How many s, p, d, f and g electrons does Gd¹⁷⁺ have?

Gd¹⁷⁺ (silver-like gadolinium) has 47 electrons and a fixed nucleus, with H = Σᵢ(−½∇ᵢ² − 64/rᵢ) + W (continuum, nonrelativistic, atomic units), where W sums 1/rᵢⱼ over 1081 pairs. Let n count the electrons with orbital angular momentum l. Bound ⟨n⟩ in an exact ground state, of energy E.

Bounds are rounded outwards (lower ones down, upper ones up). The gap and percentages come from the printed numbers.

The Hartree–Fock determinant [Kr] 4d¹⁰ 4f ²F° gives E ≤ −10726. So for any number t, a lower bound L on H + tn gives, in the ground state, t⟨n⟩ ≥ L − E ≥ L + 10726. Smearing the 47 electrons to Gaussians of width s lowers their repulsion, and their difference from a screening charge (charges q shaped like exp(−r²/a²)) has a positive Coulomb energy. Dropping that square gives Onsager's inequality W ≥ Σᵢu(rᵢ) − D, with u(r) = maxₛ[Σq erf(r/√(a² + s²))/r − 1/(√(2π)s)] and D = ΣΣqq′/√(π(a² + a′²)). That leaves independent electrons, whose lowest levels we add up. At t = 0, (q, a) = (1.7, 0.023), (5.7, 0.066), (16.4, 0.17), (23.2, 0.49) gives D ≤ 3454.44 (the unrounded sum of self-energies near 50.1, 196, 631, 438 and cross terms near 156, 183, 90.7, 578, 302, 828). At a few radii, with one term for each Gaussian and the smeared electron's self-energy last, adding the terms as rounded:

r | best s | u(r) | screened charge 64 − ru
0.01 | 0.016 | 66 + 94 + 108 + 53 − 25 = 296 | 61.0
0.02 | 0.018 | 57 + 91 + 108 + 53 − 22 = 287 | 58.3
0.05 | 0.027 | 32.4 + 77.4 + 104.6 + 53.2 − 14.8 = 252.8 | 51.4
0.1 | 0.042 | 16.9 + 53.0 + 95.2 + 52.5 − 9.5 = 208.1 | 43.2
0.2 | 0.069 | 8.5 + 28.4 + 71.9 + 50.2 − 5.8 = 153.2 | 33.4
0.5 | 0.16 | 3.40 + 11.40 + 32.72 + 38.51 − 2.49 = 83.54 | 22.2
1 | 0.36 | 1.70 + 5.70 + 16.39 + 22.74 − 1.11 = 45.42 | 18.6

Lower bounds on the filled levels of −½∇² − 64/r + u are 1s² −1765.74, 2s² −297.58, 2p⁶ −285.19, 3s² −78.92, 3p⁶ −73.17, 3d¹⁰ −62.14, 4s² −27.34, 4p⁶ −24.98, 4d¹⁰ −20.65, 4f −15.22, so E ≥ −7482.32 − 3454.44 ≥ −10937. That gap, 211 or 2.0% of the upper bound's size, gets divided by t, so t can't be small, while a large t distorts the atom.

The term tn shifts every level of one l by t, so t > 0 bounds the count from below and t < 0 from above. Each time the screening is refitted and the levels are refilled. An l that the determinant leaves empty is only lowered. The table has the best t tried from a round series, and, if that gives information, a smaller and a larger one.

l | t | L | count
s | 150 | −10184 | ≥ 3.6
s | 300 | −9605 | ≥ 3.7
s | 700 | −8805 | ≥ 2.7
s | −15 | −11079 | ≤ 23.6
s | −30 | −11313 | ≤ 19.6
s | −70 | −12272 | ≤ 22.1
p | 30 | −10519 | ≥ 6.9
p | 70 | −10097 | ≥ 8.9
p | 150 | −9617 | ≥ 7.3
p | −30 | −11677 | ≤ 31.7
p | −70 | −12918 | ≤ 31.4
p | −150 | −16132 | ≤ 36.1
d | 20 | −10682 | ≥ 2.2
d | 50 | −10386 | ≥ 6.8
d | 100 | −10318 | ≥ 4.0
d | −30 | −11669 | ≤ 31.5
d | −70 | −12831 | ≤ 30.1
d | −150 | −15707 | ≤ 33.3
f | 30000 | −10935 | ≥ −0.1 (no information)
f | −20 | −11142 | ≤ 20.8
f | −50 | −11711 | ≤ 19.7
f | −100 | −13044 | ≤ 23.2
g | −10 | −10939 | ≤ 21.3
g | −20 | −10989 | ≤ 13.2
g | −50 | −11526 | ≤ 16.0

With the s levels lowered by 30, (q, a) = (4.1, 0.035), (14.7, 0.13), (17.3, 0.35), (9.8, 1.9) gives D ≤ 2925.55 and, per electron, the lower bounds 1s² −1810.21, 2s² −342.00, 2p⁶ −299.53, 3s² −122.01, 3p⁶ −86.32, 3d¹⁰ −75.58, 4s² −67.33, 5s² −48.97, 6s² −40.96, 7s² −36.97, 4p⁶ −34.93, 8s² −34.81, 9s² −33.53, 10s −32.71, so H + tn ≥ −8386.77 − 2925.55 ≥ −11313. Compared with t = 0, the filling has 2 more in 5s, 2 more in 6s, 2 more in 7s, 2 more in 8s, 2 more in 9s and 1 more in 10s, with 10 fewer in 4d and 1 fewer in 4f. Hence the s count is ≤ (−11313 + 10726)/(−30) ≤ 19.6.

With the d levels raised by 50, (q, a) = (1.8, 0.024), (6.2, 0.068), (15.1, 0.19), (23.6, 0.48) gives D ≤ 3298.52 and, per electron, the lower bounds 1s² −1774.87, 2s² −304.96, 2p⁶ −293.00, 3s² −81.83, 3p⁶ −76.34, 4s² −28.21, 4p⁶ −25.87, 3d¹⁰ −16.09, 4f¹¹ −15.92, so H + tn ≥ −7087.02 − 3298.52 ≥ −10386. Compared with t = 0, the filling has 10 more in 4f, with 10 fewer in 4d. Hence the d count is ≥ (−10386 + 10726)/50 ≥ 6.8.

With the g levels lowered by 20, (q, a) = (1.9, 0.024), (7.4, 0.074), (19.1, 0.21), (17.9, 0.73) gives D ≤ 3101.44 and, per electron, the lower bounds 1s² −1776.10, 2s² −308.07, 2p⁶ −295.71, 3s² −87.55, 3p⁶ −81.95, 3d¹⁰ −71.37, 4s² −32.94, 4p⁶ −30.56, 5g¹¹ −28.58, so H + tn ≥ −7886.72 − 3101.44 ≥ −10989. Compared with t = 0, the filling has 11 more in 5g, with 10 fewer in 4d and 1 fewer in 4f. Hence the g count is ≤ (−10989 + 10726)/(−20) ≤ 13.2.

Taking the best rows, and that each count lies between 0 and 47:

l | determinant | certified
s | 2 + 2 + 2 + 2 | 3.7 to 19.6
p | 6 + 6 + 6 | 8.9 to 31.4
d | 10 + 10 | 6.8 to 30.1
f | 1 | 0.0 to 19.7
g | 0 | 0.0 to 13.2

The lower bounds account for 19.4 of the 47 electrons, or 41%. The table shows a positive mean count for s, p and d, and leaves that open for f and g.